He₄⁷⁺ as a long rectangle: a lower bound from the local energy, built term by term

An electron moves around these fixed nuclei, with positions (x, y, z) in bohr:
  1: charge 2 at (2.4, 1.2, 0)
  2: charge 2 at (2.4, −1.2, 0)
  3: charge 2 at (−2.4, 1.2, 0)
  4: charge 2 at (−2.4, −1.2, 0)
E is the ground-state energy. In atomic units, without the constant repulsion between the nuclei, H = −∇²/2 + V, where V is the sum over the nuclei of −(charge)/(distance from the nucleus). Write Δ for ∇².
A variational calculation with many Gaussians gives E ≈ −3.745 (computed). The task is to prove a lower bound without a basis set.

Terms that are alike share a coefficient, and are written as sums:
  Σ is over all the nuclei
  Σ_K is over the pairs (1, 2) and (3, 4), 2.4 apart
  Σ_L is over the pairs (1, 3) and (2, 4), 4.8 apart
  Σ_M is over the pairs (1, 4) and (2, 3), 5.4 apart
Inside a sum, a is the electron's distance from the first nucleus and b from the second. So |∇a| = 1 and Δa = 2/a, and c = ∇a·∇b is the cosine of the angle between the directions to the two nuclei. Also r² = x² + y² + z².

The local energy of φ = exp(−S) is
  W = Hφ/φ = V + ΔS/2 − |∇S|²/2.
For any state ψ, integration by parts gives ⟨ψ|H − W|ψ⟩ = ∫|∇ψ − ψ∇φ/φ|²/2 ≥ 0, so E ≥ inf W (Barta's inequality). Here S must be finite inside the region. It may have cusps, but no kink across a surface, which would add a delta function to W. W is concave in the coefficients of S, so optimizing them is a convex problem with one constraint for each configuration, and only a few constraints are active. Adding a multiple of f to S changes W at the rate Δf/2 − ∇S·∇f. It can raise the best bound by at most its coefficient times the sum of these rates, weighted by the active constraints' Lagrange multipliers. Limits are for ε → 0⁺. Where W diverges, the constraint is that its leading coefficient is not negative, and the rates are those of that coefficient. The rates use the printed coefficients. Multipliers and optimized values are only computed. The multipliers add up to 1, apart from those where W diverges, and negligible ones are left out. “Proved” means that W ≥ the bound was verified for all configurations by interval arithmetic on boxes, with 1/r as a coordinate far away, and with each pole bounded through its coefficient. Proved bounds are rounded down, and the gaps and their percentages come from the bounds and E as printed.

Start with S = α Σ(a), a product of orbitals on all the nuclei. W's poles at the nuclei must not be negative, so α ≥ 2. But far away all the ∇a are parallel, so |∇S|² tends to at least 64, and the best bound is only −32. S needs each cusp only near its own nucleus.

Each new term comes from a scan of simple ones, with additive constants sized from the variational calculation. Every candidate in turn is added, with all the coefficients roughly optimized, and one is picked by how close its bound comes to the computed E, with a penalty for a long formula. The other candidates shown are sampled afterwards, favouring those that gain, but leaving out any that beat it or nearly tie. Pairs of the candidates shown are tried too, though some may be skipped. A pair is kept only if it looks clearly better than those tried that include the term picked and have no tiny coefficient. The search also tries dropping a term that it added earlier, or changing any additive constant in it. These tries are reported only when they are adopted.

Round 1. About 120 candidates are tried for a term βf, including these:
  f = Σ_K(1/(a + b)), Δf = Σ_K(−2/(a(a + b)²) − 2/(b(a + b)²) + 4(1 + c)/(a + b)³).
  f = ln(Σ(exp(−1.5a))), for which, with m for the sum, ∇m = Σ((−1.5 exp(−1.5a))∇a), Δm = Σ((2.25 − 3/a) exp(−1.5a)) and Δf = Δm/m − |∇m|²/m².
  f = Σ_K(1/(a² + b²)), Δf = Σ_K(−12/(a² + b²)² + 8a²/(a² + b²)³ + 8b²/(a² + b²)³ + 16abc/(a² + b²)³).
  f = Σ_M(1/(a + b)), Δf = Σ_M(−2/(a(a + b)²) − 2/(b(a + b)²) + 4(1 + c)/(a + b)³).
  f = Σ_L(ln(2 + ab)), Δf = Σ_L(2a/(b(2 + ab)) + 2b/(a(2 + ab)) + 2c/(2 + ab) − a²/(2 + ab)² − b²/(2 + ab)² − 2abc/(2 + ab)²).
  f = Σ_L(ln(a + b)), Δf = Σ_L(2/(a(a + b)) + 2/(b(a + b)) − 2(1 + c)/(a + b)²).
With all the coefficients optimized again:
  f | best β | bound
  Σ_K(1/(a + b)) | −14 | −12.10
  ln(Σ(exp(−1.5a))) | −1.3 | −3.89
  Σ_K(1/(a² + b²)) | no gain (meaning under about 1% of what is left to gain)
  Σ_M(1/(a + b)) | −100 | −15.20
  Σ_L(ln(2 + ab)) | 1.5 | −5.89
  Σ_L(ln(a + b)) | 16 | −14.45
Keep ln(Σ(exp(−1.5a))), so that S = α Σ(a) + β ln(Σ(exp(−1.5a))).
With β = −1.34 and α = 0.05, E ≥ −3.892 is proved, which leaves a gap of 0.15 to the computed E.
At the optimum, the active constraints are:
  (1) (2.76, 0.44, 0), 0.84 from nucleus 1: multiplier 0.95
  (2) (2.54, 1.24, 0), 0.15 from nucleus 1: multiplier 0.05

Round 2. About 120 candidates are tried for a term γf, including these:
  f = ln(Σ(1/(3 + a))), for which, with m for the sum, ∇m = Σ((−1/(3 + a)²)∇a), Δm = Σ(2/(3 + a)³ − 2/(a(3 + a)²)) and Δf = Δm/m − |∇m|²/m².
  f = Σ_M(1/(0.2 + ab)), Δf = Σ_M(−2a/(b(0.2 + ab)²) − 2b/(a(0.2 + ab)²) − 2c/(0.2 + ab)² + 2a²/(0.2 + ab)³ + 2b²/(0.2 + ab)³ + 4abc/(0.2 + ab)³).
  f = Σ_M((a − b)⁴), Δf = Σ_M(8(a − b)³/a − 8(a − b)³/b + 24(1 − c)(a − b)²).
  f = Σ_M(1/(a + b)).
  f = y²/√(0.2 + r²), Δf = −7y²/((0.2 + r²)√(0.2 + r²)) + 3r²y²/((0.2 + r²)²√(0.2 + r²)) + 2/√(0.2 + r²).
  f = Σ_M(1/(0.5 + ab)), Δf = Σ_M(−2a/(b(0.5 + ab)²) − 2b/(a(0.5 + ab)²) − 2c/(0.5 + ab)² + 2a²/(0.5 + ab)³ + 2b²/(0.5 + ab)³ + 4abc/(0.5 + ab)³).
With all the coefficients optimized again:
  f | rates at (1), (2) | weighted sum | best γ | bound
  ln(Σ(1/(3 + a))) | −0.016, −0.51 | −0.041 | −2.6 | −3.858
  Σ_M(1/(0.2 + ab)) | 0.29, 5.1 | 0.53 | no gain
  Σ_M((a − b)⁴) | −150, −4100 | −350 | −0.00025 | −3.832
  Σ_M(1/(a + b)) | 0.016, −0.020 | 0.014 | 1.2 | −3.875
  y²/√(0.2 + r²) | 0.65, 0.017 | 0.62 | 0.085 | −3.856
  Σ_M(1/(0.5 + ab)) | 0.24, −1.3 | 0.16 | no gain
Keep Σ_M((a − b)⁴), so that S = α Σ(a) + β ln(Σ(exp(−1.5a))) + γ Σ_M((a − b)⁴).
With γ = −0.00025, β = −1.203 and α = 0.11, E ≥ −3.834 is proved, which leaves a gap of 0.089.
At the optimum, the active constraints are:
  (1) (2.54, 0.56, 0.6), 0.89 from nucleus 1: multiplier 0.84
  (2) (2.38, 1.41, 0), 0.21 from nucleus 1: multiplier 0.16

Round 3. About 120 candidates are tried for a term δf, including these:
  f = Σ_K(ab/(0.2 + a + b)), Δf = Σ_K(2a/(b(0.2 + a + b)) + 2b/(a(0.2 + a + b)) + 2c/(0.2 + a + b) − 2a(2 + c)/(0.2 + a + b)² − 2b(2 + c)/(0.2 + a + b)² + 4ab(1 + c)/(0.2 + a + b)³).
  f = Σ_K(ln(2 + (a − b)²)), Δf = Σ_K(4(a − b)/(a(2 + (a − b)²)) − 4(a − b)/(b(2 + (a − b)²)) + 4(1 − c)/(2 + (a − b)²) + 8(a − b)²(c − 1)/(2 + (a − b)²)²).
  f = Σ_L(ln(0.5 + ab)), Δf = Σ_L(2a/(b(0.5 + ab)) + 2b/(a(0.5 + ab)) + 2c/(0.5 + ab) − a²/(0.5 + ab)² − b²/(0.5 + ab)² − 2abc/(0.5 + ab)²).
  f = ln(Σ(1/(1 + a)⁴)), for which, with m for the sum, ∇m = Σ((−4/(1 + a)⁵)∇a), Δm = Σ(20/(1 + a)⁶ − 8/(a(1 + a)⁵)) and Δf = Δm/m − |∇m|²/m².
  f = Σ_L((a − b)⁴), Δf = Σ_L(8(a − b)³/a − 8(a − b)³/b + 24(1 − c)(a − b)²).
With all the coefficients optimized again:
  f | rates at (1), (2) | weighted sum | best δ | bound
  Σ_K(ab/(0.2 + a + b)) | −0.46, 1.7 | −0.11 | −0.034 | −3.831
  Σ_K(ln(2 + (a − b)²)) | 1.3, −3.2 | 0.58 | 0.062 | −3.805
  Σ_L(ln(0.5 + ab)) | −0.70, 2.3 | −0.22 | no gain
  ln(Σ(1/(1 + a)⁴)) | 1.55, −6.98 | 0.19 | 0.0071 | −3.832
  Σ_L((a − b)⁴) | 49, −490 | −37 | no gain
Keep Σ_K(ln(2 + (a − b)²)), so that S = α Σ(a) + β ln(Σ(exp(−1.5a))) + γ Σ_M((a − b)⁴) + δ Σ_K(ln(2 + (a − b)²)).
With δ = 0.06, γ = −0.0001, β = −1.336 and α = 0.057, E ≥ −3.806 is proved, which leaves a gap of 0.061.
At the optimum, the active constraints are:
  (1) (2.05, 0.44, 0.64), 1.1 from nucleus 1: multiplier 0.62
  (2) (2.45, 1.52, 0), 0.32 from nucleus 1: multiplier 0.38

Round 4. About 110 candidates are tried for a term ηf, including these:
  f = Σ_L(ln(2 + (a − b)²)), Δf = Σ_L(4(a − b)/(a(2 + (a − b)²)) − 4(a − b)/(b(2 + (a − b)²)) + 4(1 − c)/(2 + (a − b)²) + 8(a − b)²(c − 1)/(2 + (a − b)²)²).
  f = ln(Σ(exp(−2.5a))), for which, with m for the sum, ∇m = Σ((−2.5 exp(−2.5a))∇a), Δm = Σ((6.25 − 5/a) exp(−2.5a)) and Δf = Δm/m − |∇m|²/m².
  f = x²y²/(2 + r²)³, Δf = 2x²/(2 + r²)³ + 2y²/(2 + r²)³ − 66x²y²/(2 + r²)⁴ + 48r²x²y²/(2 + r²)⁵.
  f = Σ(ln(2 + a)), Δf = Σ(2/(a(2 + a)) − 1/(2 + a)²).
  f = Σ_L(ab/(a + b)), Δf = Σ_L(2a/(b(a + b)) + 2b/(a(a + b)) + 2c/(a + b) − 2a(2 + c)/(a + b)² − 2b(2 + c)/(a + b)² + 4ab(1 + c)/(a + b)³).
With all the coefficients optimized again:
  f | rates at (1), (2) | weighted sum | best η | bound
  Σ_L(ln(2 + (a − b)²)) | 0.30, −0.25 | 0.091 | 0.039 | −3.803
  ln(Σ(exp(−2.5a))) | 1.55, −2.20 | 0.13 | 0.046 | −3.803
  x²y²/(2 + r²)³ | 0.014, −0.018 | 0.0018 | 0.92 | −3.803
  Σ(ln(2 + a)) | 0.11, −0.34 | −0.061 | −0.45 | −3.783
  Σ_L(ab/(a + b)) | −0.070, −0.37 | −0.18 | −0.14 | −3.788
Keep Σ(ln(2 + a)), so that S = α Σ(a) + β ln(Σ(exp(−1.5a))) + γ Σ_M((a − b)⁴) + δ Σ_K(ln(2 + (a − b)²)) + η Σ(ln(2 + a)).
With η = −0.45, δ = 0.103, γ = −0.00014, β = −1.421 and α = 0.13, E ≥ −3.784 is proved, which leaves a gap of 0.039.
At the optimum, the active constraints are:
  (1) (2.37, 0.62, 0.87), 1.0 from nucleus 1: multiplier 0.65
  (2) (2.33, 1.57, 0), 0.38 from nucleus 1: multiplier 0.24
  (3) (1.3, 0.4, 0), 1.4 from nucleus 1: multiplier 0.11
  (4) (2.4 + ε, 1.2, 0), on nucleus 1: εW → α − 1.46β − 618γ − 0.619δ + 0.5η − 2 (to three digits), multiplier 0.48

Round 5. About 110 candidates are tried for a term ζf, including these:
  f = Σ_M(ln(2 + (a − b)²)), Δf = Σ_M(4(a − b)/(a(2 + (a − b)²)) − 4(a − b)/(b(2 + (a − b)²)) + 4(1 − c)/(2 + (a − b)²) + 8(a − b)²(c − 1)/(2 + (a − b)²)²).
  f = Σ_L(1/(a² + b²)), Δf = Σ_L(−12/(a² + b²)² + 8a²/(a² + b²)³ + 8b²/(a² + b²)³ + 16abc/(a² + b²)³).
  f = Σ_K(ln(2 + ab)), Δf = Σ_K(2a/(b(2 + ab)) + 2b/(a(2 + ab)) + 2c/(2 + ab) − a²/(2 + ab)² − b²/(2 + ab)² − 2abc/(2 + ab)²).
  f = Σ_K((a − b)⁴), Δf = Σ_K(8(a − b)³/a − 8(a − b)³/b + 24(1 − c)(a − b)²).
  f = Σ(ln(0.5 + a)), Δf = Σ(2/(a(0.5 + a)) − 1/(0.5 + a)²).
  f = Σ(ln(0.2 + a)), Δf = Σ(2/(a(0.2 + a)) − 1/(0.2 + a)²).
With all the coefficients optimized again:
  f | rates at (1), (2), (3), (4) | weighted sum | best ζ | bound
  Σ_M(ln(2 + (a − b)²)) | −0.12, 0.93, 1.9, −0.35 | 0.19 | 0.017 | −3.781
  Σ_L(1/(a² + b²)) | 0.010, 0.011, −0.067, 0 | 0.0018 | 0.36 | −3.783
  Σ_K(ln(2 + ab)) | −0.49, −0.085, 0.30, 1.2 | 0.27 | 0.058 | −3.772
  Σ_K((a − b)⁴) | 16, −130, 4.7, −55 | −47 | −0.00046 | −3.767
  Σ(ln(0.5 + a)) | −0.68, −0.80, 0.13, 2.0 | 0.34 | 0.020 | −3.779
  Σ(ln(0.2 + a)) | −0.91, −1.5, 0.033, 5.0 | 1.5 | 0.0070 | −3.780
Keep Σ_K((a − b)⁴), so that S = α Σ(a) + β ln(Σ(exp(−1.5a))) + γ Σ_M((a − b)⁴) + δ Σ_K(ln(2 + (a − b)²)) + η Σ(ln(2 + a)) + ζ Σ_K((a − b)⁴).
With ζ = −0.00046, η = −0.4, δ = 0.1165, γ = −0.00012, β = −1.4084 and α = 0.119, E ≥ −3.768 is proved, which leaves a gap of 0.023.
At the optimum, the active constraints are:
  (1) (2.5, 0.92, 0.67), 0.73 from nucleus 1: multiplier 0.66
  (2) (2.44, 1.3, 0.42), 0.43 from nucleus 1: multiplier 0.18
  (3) (1.1, 1.6, 0), 1.4 from nucleus 1: multiplier 0.09
  (4) (1.2, 0.5, 0), 1.4 from nucleus 1: multiplier 0.07
  (5) (2.4 + ε, 1.2, 0), on nucleus 1: εW → α − 1.46β − 618γ − 0.619δ + 0.5η − 55.3ζ − 2 (to three digits), multiplier 0.5

Round 6. About 110 candidates are tried for a term κf, including these:
  f = Σ_L((a − b)²), Δf = Σ_L(12 − 4a/b − 4b/a − 4c).
  f = Σ_L(1/(2 + ab)), Δf = Σ_L(−2a/(b(2 + ab)²) − 2b/(a(2 + ab)²) − 2c/(2 + ab)² + 2a²/(2 + ab)³ + 2b²/(2 + ab)³ + 4abc/(2 + ab)³).
  f = ln(Σ(exp(−4a))), for which, with m for the sum, ∇m = Σ((−4 exp(−4a))∇a), Δm = Σ((16 − 8/a) exp(−4a)) and Δf = Δm/m − |∇m|²/m².
  f = x²y²/(2 + r²)², Δf = 2x²/(2 + r²)² + 2y²/(2 + r²)² − 44x²y²/(2 + r²)³ + 24r²x²y²/(2 + r²)⁴.
  f = z²/(2 + r²)², Δf = 2/(2 + r²)² − 28z²/(2 + r²)³ + 24r²z²/(2 + r²)⁴.
  f = Σ_K(1/(a + b)).
  f = x²/√(0.2 + r²), Δf = −7x²/((0.2 + r²)√(0.2 + r²)) + 3r²x²/((0.2 + r²)²√(0.2 + r²)) + 2/√(0.2 + r²).
With all the coefficients optimized again:
  f | rates at (1), (2), (3), (4), (5) | weighted sum | best κ | bound
  Σ_L((a − b)²) | 0.32, −0.74, 24, 23, −9.6 | −0.95 | −0.00041 | −3.7663
  Σ_L(1/(2 + ab)) | 0.23, 0.31, 0.086, 0.029, −1.2 | −0.38 | −0.022 | −3.7648
  ln(Σ(exp(−4a))) | 1.9, −0.96, 4.6, 3.2, −4.0 | −0.28 | −0.0045 | −3.7656
  x²y²/(2 + r²)² | 0.076, −0.084, 0.041, 0.037, 0 | 0.041 | 0.28 | −3.7610
  z²/(2 + r²)² | −0.014, −0.0058, 0.030, 0.073, 0 | −0.0025 | no gain
  Σ_K(1/(a + b)) | 0.10, 0.16, 0.12, 0.072, −0.17 | 0.026 | 0.11 | −3.7649
  x²/√(0.2 + r²) | −0.34, −0.000060, 2.0, 1.0, 0 | 0.026 | no gain
Keep x²y²/(2 + r²)², so that S = α Σ(a) + β ln(Σ(exp(−1.5a))) + γ Σ_M((a − b)⁴) + δ Σ_K(ln(2 + (a − b)²)) + η Σ(ln(2 + a)) + ζ Σ_K((a − b)⁴) + κx²y²/(2 + r²)².
With κ = 0.27, ζ = −0.0007, η = −0.58, δ = 0.093, γ = −0.000145, β = −1.417 and α = 0.1534, E ≥ −3.7614 is proved, which leaves a gap of 0.016.

So far, S = 0.1534 Σ(a) − 1.417 ln(Σ(exp(−1.5a))) − 0.000145 Σ_M((a − b)⁴) + 0.093 Σ_K(ln(2 + (a − b)²)) − 0.58 Σ(ln(2 + a)) − 0.0007 Σ_K((a − b)⁴) + 0.27x²y²/(2 + r²)²
gives E ≥ −3.7614. The gap is 0.44% of the binding energy, −E.

The search went further. Those steps are left out, as each gained little or was not proved, but they did lead to a better bound. The best one proved is E ≥ −3.7597, which leaves a gap of 0.015, and comes from
  S = 0.1495 Σ(a) − 1.426 ln(Σ(exp(−1.5a))) − 0.000135 Σ_M((a − b)⁴) + 0.099 Σ_K(ln(2 + (a − b)²)) − 0.58 Σ(ln(2 + a)) − 0.0007 Σ_K((a − b)⁴) + 0.27x²y²/(2 + r²)² − 0.06x²y²/(0.5 + r²)³.